Bazley's bounds for two particles in a three-dimensional trap, with van der Waals repulsion

Two particles in ℝ³ have H = ½(p₁² + p₂² + r₁² + r₂²) + V in oscillator units, with V = 20/r⁶ at distance r. E is the lowest level with relative angular momentum 0 (as for bosons) and an unexcited centre of mass.

Bounds are rounded outwards (lower ones down, upper ones up). Gaps come from the printed numbers.

Write the state as f(r) times the free exp(−r²/4). On f, H = 3 + K + V, and means ⟨…⟩ have the weight r² exp(−r²/2). Here Krᵏ = k rᵏ − k(k + 1) rᵏ⁻², so Kr² = −6 + 2r². ⟨Krᵏ⟩ = 0 gives ⟨r²⟩ = 3, ⟨r⁴⟩ = 15, ⟨r⁶⟩ = 105, ⟨r⁸⟩ = 945 and ⟨r¹⁰⟩ = 10395.

K has eigenfunctions f₀ = 1 and f₁ = 1 − (1/3)r², at 0 and 2, and ⟨f₁²⟩ = ⟨1 − (2/3)r² + (1/9)r⁴⟩ = 1 − 2 + 5/3 = 2/3. If P projects on the first n, Schwarz's inequality gives Bazley's V ≥ P(PV⁻¹P)⁻¹P. K plus this smaller operator is an n × n matrix with all other levels untouched, so its levels are lower bounds. V⁻¹ = r⁶/20 needs
⟨f₀|r⁶|f₀⟩ = ⟨r⁶⟩ = 105
⟨f₀|r⁶|f₁⟩ = ⟨r⁶ − (1/3)r⁸⟩ = 105 − 315 = −210
⟨f₁|r⁶|f₁⟩ = ⟨r⁶ − (2/3)r⁸ + (1/9)r¹⁰⟩ = 105 − 630 + 1155 = 630.
Normalized, V⁻¹ ≈ [[5.250, −12.86], [−12.86, 47.25]], which is inverted before rounding.
n = 1 gives the level 20/105 ≈ 0.190 < 2, so E − 3 ≥ 0.190.
For n = 2, inverting and adding K gives [[0.5714, 0.1555], [0.1555, 2.0635]], with lowest eigenvalue 1.31745 − √(0.74605² + 0.1555²) ≈ 0.555 < 4, so E − 3 ≥ 0.555.

Against the weight's r², ⟨r⁻⁶⟩ diverges, so first-order theory gives no upper bound. Here are the bounds on E − 3, with gaps relative to V's shift of this level, about 1.26.
n | lower | below the final upper bound
1 | 0.190 | 85%
2 | 0.555 | 56%
4 | 1.137 | 9.5%
8 | 1.222 | 2.7%
16 | 1.241 | 1.2%
32 | 1.25591 | 0.055%
Inner projections and Rayleigh–Ritz on 24 powers of r, odd ones included and the trial ones starting at r² (0.25 s), give 1.256555 ≤ E − 3 ≤ 1.256600. Altogether 4.256555 ≤ E ≤ 4.256600.